Free energy of a lattice gas with plaquette interactions

Each site of the infinite square lattice is empty (0) or occupied (1). Every 2×2 block has Boltzmann weight 2 with no particle or just an adjacent pair; 1 with one particle, just a diagonal pair or four particles; and is otherwise forbidden. Bound κ = lim Z^(1/N), where Z sums these weights on a rectangle of N sites with free boundaries. The free energy per site is −kT ln κ.

Bounds are rounded outwards (lower ones down, upper ones up). Gaps and percentages come from the printed numbers.

Let λₙ and μₙ be the growth factors of Z per row on an open strip and on a cylinder, with rows of n sites. Building Z column by column instead uses a matrix S that is symmetric, because the weights are mirror symmetric. Rayleigh's principle for S, with half of a strip as trial vector, gives κ^(n−m) ≥ λₙ/λₘ for odd m < n, and tr Sⁿ gives κⁿ ≤ μₙ for even n (Calkin–Wilf).

Each growth factor is the top eigenvalue of a transfer matrix T. Rows equivalent under spatial symmetry form one class. Entry (i, j) sums the weights of all rows of class j that can follow one of class i. Rows that are forbidden, or that nothing can follow, are left out.

Strip of 1, on 0, 1: T = [1 1; 1 1], so λ₁ = 2.
Strip of 2, on 00, 01, 11: T = [2 2 2; 1 3 0; 2 0 1] has the characteristic factor x³ − 6x² + 5x + 8, so λ₂ ≈ 4.4893.
Cylinder of 2, joined both ways round, on 00, 01, 11: T = [4 2 4; 1 5 0; 4 0 1] has the characteristic factor x³ − 10x² + 11x + 62, so μ₂ ≈ 7.3618.
Strip of 3, on 000, 001, 010, 011, 101, 111: T = [4 4 1 4 1 4; 2 5 1 2 2 0; 1 2 4 0 1 0; 2 2 0 2 0 0; 1 4 1 0 4 0; 4 0 0 0 0 1] maps (55, 40, 24, 21, 34, 22) to (610, 444, 265, 232, 375, 242), so 242/22 ≤ λ₃ ≤ 444/40. Numerically, λ₃ ≈ 11.075.
Cylinder of 3, on 000, 001, 011, 111: T = [8 6 6 8; 2 10 2 0; 2 2 4 0; 8 0 0 1] maps (17, 7, 4, 9) to (274, 112, 64, 145), so 112/7 ≤ μ₃ ≤ 274/17. Numerically, μ₃ ≈ 16.076.
Strip of 4, on 0000, 0001, 0010, 0011, 0101, 0110, 0111, 1001, 1011, 1111: T = [8 8 4 8 2 2 8 2 4 8; 4 10 3 2 3 2 4 4 4 0; 2 3 9 2 5 0 0 1 2 0; 4 2 2 8 0 0 0 0 2 0; 1 3 5 0 9 0 0 2 0 0; 2 4 0 0 0 4 0 2 0 0; 4 4 0 0 0 0 2 0 0 0; 2 8 2 0 4 2 0 8 0 0; 2 4 2 2 0 0 0 0 4 0; 8 0 0 0 0 0 0 0 0 1] maps (46, 34, 20, 17, 17, 12, 13, 26, 13, 14) to (1234, 901, 545, 454, 453, 328, 346, 704, 354, 382), so 901/34 ≤ λ₄ ≤ 328/12. Numerically, λ₄ ≈ 26.806.
Cylinder of 4, on 0000, 0001, 0011, 0101, 0111, 1111: T = [16 16 16 2 16 16; 4 21 4 5 4 0; 4 4 12 0 0 0; 1 10 0 17 0 0; 4 4 0 0 4 0; 16 0 0 0 0 1] maps (52, 23, 12, 14, 9, 23) to (1932, 845, 444, 520, 336, 855), so 845/23 ≤ μ₄ ≤ 336/9. Numerically, μ₄ ≈ 37.020.
Cylinder of 6, on 000000, 000001, 000011, 000101, 000111, 001001, 001011, 001111, 010101, 010111, 011011, 011111, 111111: T = [64 96 96 24 96 12 48 96 2 24 12 96 64; 16 92 24 41 20 20 48 16 5 24 4 16 0; 16 24 52 4 16 4 24 16 0 0 8 0 0; 4 41 4 77 4 17 20 0 17 4 0 0 0; 16 20 16 4 32 0 0 0 0 4 0 0 0; 4 40 8 34 0 66 8 0 8 0 4 0 0; 4 24 12 10 0 2 40 0 0 0 0 0 0; 16 16 16 0 0 0 0 8 0 0 0 0 0; 1 15 0 51 0 12 0 0 65 0 0 0 0; 4 24 0 4 4 0 0 0 0 16 0 0 0; 4 8 16 0 0 4 0 0 0 0 16 0 0; 16 16 0 0 0 0 0 0 0 0 0 4 0; 64 0 0 0 0 0 0 0 0 0 0 0 1] maps (185, 85, 44, 48, 32, 46, 23, 25, 31, 16, 12, 21, 57) to (38758, 17791, 9224, 10058, 6644, 9640, 4800, 5224, 6475, 3356, 2500, 4404, 11897), so 6644/32 ≤ μ₆ ≤ 3356/16. Numerically, μ₆ ≈ 209.30.

Each eigenvalue lies between a Rayleigh quotient and the largest ratio (Tv)ᵢ/vᵢ of a positive vector (Collatz–Wielandt), and what follows uses those enclosures unrounded, or the exact values. The table skips some odd n, takes the best m, and gives the least gap so far in ln κ over the estimated entropy, Δ ≈ 0.43 per site.
n | m | κ ≥ | κ ≤ | gap/Δ | time
2 | 1 | 2.2446 | 2.7133 | 44% | <0.01 s
3 | 1 | 2.3531 | – | 33% | <0.01 s
4 | 3 | 2.4204 | 2.4667 | 4.4% | <0.01 s
5 | 3 | 2.4267 | – | 3.8% | <0.01 s
6 | 5 | 2.4299 | 2.4367 | 0.65% | <0.01 s
8 | 7 | 2.4306 | 2.4319 | 0.12% | <0.01 s
10 | 9 | 2.43070 | 2.43095 | 0.024% | <0.01 s
12 | 11 | 2.430715 | 2.430769 | 0.0052% | 0.03 s
14 | 13 | 2.430718 | 2.430731 | 0.0012% | 0.1 s
16 | 15 | 2.4307187 | 2.4307217 | 0.00029% | 0.6 s

Parity matters here: λ₃/λ₂ = 2.467 exceeds κ. In ln κ, the row n = 4 lies 0.99% of Δ below the best lower bound and 3.4% above the best upper one, whereas the naive λ₄^(1/4) = 2.275 lies 15% below the lower.

Altogether 0.8881869 ≤ ln κ ≤ 0.8881883. Averaging each interaction independently, like Pauling, gives κ ≈ 2 × 17/16 = 2.1250, whose logarithm lies 31% of Δ below the lower bound.